Cutting planes from counting electrons and coupling spins: 8 electrons in 7 orbitals of the molecule B=C(N)N

The molecule CH₅BN₂ (SMILES B=C(N)N, with its heavy atoms numbered from the left). Bond lengths in Å: B–C 1.41; N4–H8 1.02. We keep 8 electrons in 7 localized RHF/6-31G orbitals, and freeze the other 22. Filled in the mean field: 1 = σ(N4–H8), 2 = σ(B–C), 3 = sp(N4), 4 = π(B–C). Empty: 5 = π*(B–C), 6 = σ*(N4–H8), 7 = σ*(B–C).

H = Σ h_pq E_pq + ½ Σ (pq|rs)(E_pq E_rs − δ_qr E_ps), where E_pq = a_p†a_q + b_p†b_q, and a and b annihilate up and down electrons. Our bounds are for this finite model, defined by these rounded integrals, with h_pq = h_qp, (pq|rs) = (qp|rs) = (rs|pq) and all others zero. Repulsion integrals under 10 were replaced by their mean field. All energies are in millihartree.
h11 = −3498, h22 = −3373, h33 = −3188, h44 = −2591, h55 = −2377, h66 = −2422, h77 = −2147, h12 = 22, h13 = −119, h14 = 15, h15 = 8, h16 = −404, h17 = 39, h23 = 16, h26 = 6, h27 = 242, h34 = −114, h35 = −99, h36 = −24, h37 = 35, h45 = 349, h46 = 19, h56 = 11, h67 = −10
(11|11) = 754, (11|22) = 235, (11|33) = 525, (11|44) = 226, (11|55) = 250, (11|66) = 675, (11|77) = 238, (22|22) = 698, (22|33) = 260, (22|44) = 480, (22|55) = 470, (22|66) = 226, (22|77) = 630, (33|33) = 696, (33|44) = 247, (33|55) = 276, (33|66) = 493, (33|77) = 260, (44|44) = 423, (44|55) = 421, (44|66) = 217, (44|77) = 464, (55|55) = 444, (55|66) = 238, (55|77) = 472, (66|66) = 663, (66|77) = 227, (77|77) = 614
(13|13) = 39, (16|16) = 171, (24|24) = 66, (25|25) = 25, (27|27) = 129, (35|35) = 22, (36|36) = 27, (45|45) = 121, (47|47) = 29, (57|57) = 38
(11|13) = 15, (11|14) = 10, (11|15) = −31, (11|16) = 47, (11|17) = −18, (11|26) = −12, (11|27) = −33, (11|34) = 11, (11|35) = 55, (11|36) = 28, (11|37) = −11, (11|45) = −55, (11|46) = −18, (11|56) = −13, (22|13) = −10, (22|15) = 11, (22|16) = 31, (22|26) = 17, (22|27) = −61, (22|35) = −31, (22|36) = −10, (22|45) = −52, (22|46) = 13, (33|13) = 37, (33|15) = −10, (33|16) = 135, (33|17) = −10, (33|27) = −34, (33|34) = 12, (33|35) = 85, (33|37) = −13, (33|45) = −57, (33|46) = −10, (33|56) = −13, (44|15) = 10, (44|16) = 25, (44|27) = −24, (44|35) = −28, (44|45) = −32, (44|46) = 10, (55|15) = 10, (55|16) = 34, (55|27) = −44, (55|35) = −25, (55|45) = −52, (66|14) = 10, (66|15) = −27, (66|17) = −16, (66|26) = −11, (66|27) = −29, (66|34) = 10, (66|35) = 52, (66|36) = 23, (66|37) = −10, (66|45) = −49, (66|46) = −20, (66|56) = −11, (77|15) = 11, (77|16) = 31, (77|26) = 15, (77|27) = −56, (77|35) = −31, (77|45) = −45, (77|46) = 12
(13|16) = 12, (13|36) = 25, (16|35) = 23, (16|56) = −12, (24|25) = −11, (24|57) = 45, (25|47) = 24, (27|34) = −15, (27|45) = 94, (34|45) = −21

How far can a lower bound on the energy E of the lowest singlet be raised by linear inequalities that can be derived by hand, with no new matrix conditions? The variational 2-RDM (two-electron reduced density matrix) lower bound, or bootstrap, is a semidefinite program. Its unknowns are the one- and two-body moments (expectation values), and it minimizes ⟨H⟩ under conditions that the true state meets. The moments that it finds, the minimizer, need not be those of any state. They can be taken real, and averaged over spin rotations. We start with the sum rules ⟨N⟩ = 8, ⟨E_pq N⟩ = 8⟨E_pq⟩ and ⟨S²⟩ = 0, and with ⟨O†O⟩ ≥ 0 for every O that removes two electrons (the P condition), adds two (Q) or moves one (G). At each step we try several further conditions, and keep the cheapest that gains at least half as much as the best.

For orbital 1, say, n1 = E11, m1 = 2 − n1, S1 is its spin, and z1, s1 and d1 project on zero, single and double occupation. A configuration lists the number of electrons in each orbital. The upper bound comes from a trial state, here the lowest singlet eigenvector, at −15106.264. Its main configurations, with their weights rounded down, are 2222000 95.2%, 2220200 2.7%, 0222020 0.77%, 2121101 0.71%, 2022002 0.23%, 2211200 0.06%. Numbers are computed in floating point unless they are called proved. Proved bounds are rounded outwards. Unproved energies and gains can be off by 1 in their last digit, as we round them so that they add up. Working uses the printed numbers, an expectation value given without working uses the unrounded moments, and a 0 may be a small number rounded.

Step 1. P, Q and G give −15108.263, which leaves a gap of 1.999. We show a few of the moments, rounded, in units of 10⁻⁵. We mostly pick ones that differ a lot from the trial state's, or that a test below depends on.
moment | meaning | trial state | minimizer
d7 | σ*(B–C) doubly occupied | 282 | 333
m2n6 | holes in σ(B–C) times electrons in σ*(N4–H8) | 23 | 1448
n6n7 | electrons in σ*(N4–H8) times electrons in σ*(B–C) | 23 | 1431
S1·S5 | spin correlation of σ(N4–H8) and π*(B–C) | −2 | −110
S2·S5 | spin correlation of σ(B–C) and π*(B–C) | 180 | 262
S5·S7 | spin correlation of π*(B–C) and σ*(B–C) | −335 | −465
E52E74 | electrons from σ(B–C) to π*(B–C) and from π(B–C) to σ*(B–C) | 721 | −51
Against the trial state, the minimizer changes the terms of H that move no electrons by +3.34. Among the others, it saves most on moving two electrons from σ(B–C) and π(B–C) to π*(B–C) and σ*(B–C) (−1.51), then a pair from σ(B–C) to σ*(B–C) (−0.87), then a pair from π(B–C) to π*(B–C) (−0.60).
With K = n5 + n6 + n7 electrons excited, ⟨K(K − 1)⟩/⟨K⟩ would be 1 for double excitations alone. It is 1.04 in the trial state and 1.57 in the minimizer, whose excitations come in larger bunches.

To find the numbered tests, we scan thousands of simple inequalities at the minimizer, and pick a few that it breaks, favouring short ones with a large estimated gain. For contrast, we sometimes add one that it meets.

(1) An orbital that is empty or doubly occupied acts as a spin ½ (Anderson's pseudospin), which adding a pair flips. W = ¼[(n6 − 1)(n7 − 1) − (E67² + E76²)] is a product of the pseudospins of σ*(N4–H8) and σ*(B–C). It is ¼ or −¾ if neither is singly occupied, and otherwise 0. So W ≤ ¼(1 − s7).
⟨¼(1 − s7) − W⟩ = ⟨¼ n6 + ½ d7 − ¼ n6n7 + ½ E76²⟩ = ¼(1884) + ½(333) − ¼(1431) + ½(2) ≈ 281, so it holds. The trial state gives 577.

(2) The spin of σ*(B–C) can't pair fully with σ(B–C) and π*(B–C) at once. They have spin j ≤ 1, and its product with a spin ½ is at least −(j + 1)/2. So S7·(S2 + S5) ≥ −s7.
⟨s7 + S2·S7 + S5·S7⟩ = 682 + (−405) + (−465) = −188, which is impossible. The trial state gives 3.6.

(3) An odd number of electrons in π*(B–C) leaves a net spin. With Y = n5 − 1 and T = 2 S1 + S5 + 2 S6, Y + 2Tz is odd, so its square is at least 1, and averaging over rotations gives 3Y² + 4T² ≥ 3.
⟨Y²⟩ = ⟨1 − n5 + 2 d5⟩ = 100000 − 7020 + 2(3035) = 99050
⟨T²⟩ = ⟨3 s1 + ¾ s5 + 3 s6 + 4 S1·S5 + 8 S1·S6 + 4 S5·S6⟩ = 3(117) + ¾(950) + 3(119) + 4(−110) + 8(−52) + 4(−24) = 468.5
⟨3Y² + 4T² − 3⟩ = 3(99050) + 4(468.5) − 300000 = −976, which is impossible. The trial state gives 218. Mixing in 976/1194 ≈ 82% of the trial state would repair it, so alone it can close at most that much of the gap.

(4) The spin of π*(B–C) can couple to σ(B–C) only while that holds one electron, and S2·S5 is −¾ in a singlet and ¼ in a triplet. So S2·S5 ≤ ¼ s2.
⟨¼ s2 − S2·S5⟩ = ¼(715) − 262 ≈ −83, which is impossible. The trial state gives 3.2.

A condition's cost is its number of Lagrange multipliers: one for an equation or inequality, and r(r + 1)/2 for each spin block with r rows, which makes 3724 for P, Q and G. Its gain is the rise in the bound when we add it and solve again.
condition | cost | gain
(2) alone | 1 | 0.206
(3) alone | 1 | 0.033
(4) alone | 1 | 0.035
(1) for every choice of orbitals | 42 | 0.000
(4) for every choice of orbitals | 42 | 0.086
(2) for every choice of orbitals | 105 | 0.249
(3) for every choice of orbitals | 105 | 0.033
We keep (2) alone, and the gap falls to 1.793.

Step 2.
moment | meaning | trial state | minimizer
z2 | σ(B–C) empty | 273 | 361
m2n5 | holes in σ(B–C) times electrons in π*(B–C) | 871 | 1145
m2n6 | holes in σ(B–C) times electrons in σ*(N4–H8) | 23 | 1192
n6n7 | electrons in σ*(N4–H8) times electrons in σ*(B–C) | 23 | 1194
E72E54 | electrons from σ(B–C) to σ*(B–C) and from π(B–C) to π*(B–C) | −14981 | −15637
⟨K(K − 1)⟩/⟨K⟩ is 1.51, against 1.04 in the trial state.

(5) W = 8 S2·S7 + 5 S2·S4 vanishes unless σ(B–C) has an unpaired electron. If only orbital 7 has one too, W ≥ −6, and if only 4 has, W ≥ −15/4. If both have, W is 13/4 in the quartet and −27/4 or ¼ in the doublets. So W ≥ −(27/4) s2.
⟨(27/4) s2 + 8 S2·S7 + 5 S2·S4⟩ = (27/4)(651) + 8(−408) + 5(−319) ≈ −465, which is impossible. The trial state gives 125. So alone it can close at most 465/590 ≈ 79% of the gap.

(6) An odd number of electrons in σ(B–C), π*(B–C) and σ*(B–C) leaves a net spin. With Y = m2 − n5 − n7 + 1 and T = S2 + S5 + S7, Y + 2Tz is odd, so 3Y² + 4T² ≥ 3.
⟨Y²⟩ = ⟨1 + 3 m2 − n5 − n7 + 2 z2 + 2 d5 + 2 d7 − 2 m2n5 − 2 m2n7 + 2 n5n7⟩ = 100000 + 3(1372) − 6892 − 1393 + 2(361) + 2(3074) + 2(330) − 2(1145) − 2(2040) + 2(1048) = 99087
⟨T²⟩ = ⟨¾ s2 + ¾ s5 + ¾ s7 + 2 S2·S5 + 2 S2·S7 + 2 S5·S7⟩ = ¾(651) + ¾(745) + ¾(734) + 2(175) + 2(−408) + 2(−326) = 479.5
⟨3Y² + 4T² − 3⟩ = 3(99087) + 4(479.5) − 300000 = −821, which is impossible. The trial state gives 6.1.

A triangle inequality says that the probabilities of an occupation pattern on three spin orbitals and of its opposite have a nonnegative sum.
condition | cost | gain
(5) alone | 1 | 0.044
(6) alone | 1 | 0.034
(4) alone | 1 | 0.001
(5) and (6) | 2 | 0.061
(6) for every choice of orbitals | 35 | 0.121
(4) for every choice of orbitals | 42 | 0.001
(5) for every choice of orbitals | 210 | 0.045
all triangle inequalities | 728 | 0.122
The last addition has cut the gain of (4) for every choice of orbitals from 0.086 to 0.001. We keep (5) and (6), and the gap falls to 1.732.

Step 3. The unit is now 10⁻⁴.
moment | meaning | trial state | minimizer
m2n6 | holes in σ(B–C) times electrons in σ*(N4–H8) | 2 | 118
m2n7 | holes in σ(B–C) times electrons in σ*(B–C) | 177 | 204
m4n7 | holes in π(B–C) times electrons in σ*(B–C) | 90 | 116
n6n7 | electrons in σ*(N4–H8) times electrons in σ*(B–C) | 2 | 122
E72E54 | electrons from σ(B–C) to σ*(B–C) and from π(B–C) to π*(B–C) | −1498 | −1558
⟨K(K − 1)⟩/⟨K⟩ is 1.52, against 1.04 in the trial state.

(7) An odd number of electrons in σ(B–C), π(B–C) and σ*(B–C) leaves a net spin. With Y = m2 + m4 − n7 − 1 and T = S2 + S4 + S7, Y + 2Tz is odd, so 3Y² + 4T² ≥ 3.
⟨Y²⟩ = ⟨1 − m2 − m4 + 3 n7 + 2 z2 + 2 z4 + 2 d7 + 2 m2m4 − 2 m2n7 − 2 m4n7⟩ = 10000 − 138 − 665 + 3(141) + 2(33) + 2(296) + 2(34) + 2(104) − 2(204) − 2(116) = 9914
⟨T²⟩ = ⟨¾ s2 + ¾ s4 + ¾ s7 + 2 S2·S4 + 2 S2·S7 + 2 S4·S7⟩ = ¾(71) + ¾(72) + ¾(72) + 2(−31) + 2(−40) + 2(16) ≈ 51
⟨3Y² + 4T² − 3⟩ = 3(9914) + 4(51) − 30000 = −54, which is impossible. The trial state gives 1.1.

condition | cost | gain
(7) alone | 1 | 0.061
(7) for every choice of orbitals | 35 | 0.062
(4) for every choice of orbitals | 42 | 0.001
all triangle inequalities | 728 | 0.063
We keep (7) alone, and the gap falls to 1.671.

One more scan finds no promising inequality that differs much from the earlier tests, so we stop.

Erdahl's T1 condition is ⟨O†O + OO†⟩ ≥ 0 for any sum O of products of three annihilators. The three-body terms cancel. T2 is like T1, but for products of a creator followed by two annihilators. T2′ extends T2 by letting each of its two squares add its own single annihilators, on any of the same orbitals, to O.
These three additions cost 4, and close 16% of the gap. Leaving out each addition in turn would lose 0.065, 0.121 and 0.061. For comparison, P, Q and G would leave 0.536 with all of T1 at a cost of 6958, or 0.018 with all of T2′ at a cost of 74781. On top of all of T2′, our inequalities would add next to nothing.

For the conditions that we kept, the Lagrange multipliers write H as a constant plus terms with nonnegative expectation values (a sum-of-squares certificate, too long to print). Rounding them and the trial state, checking in exact arithmetic and rounding the result outwards proves −15107.935 ≤ E ≤ −15106.263.
Evaluating the certificate in the trial state shows where the remaining gap is, rounded so as to add up: 0.042 in P, 0.337 in Q, 1.280 in G, 0.004 in (2), 0.005 in (5) and (6) and 0.003 in (7).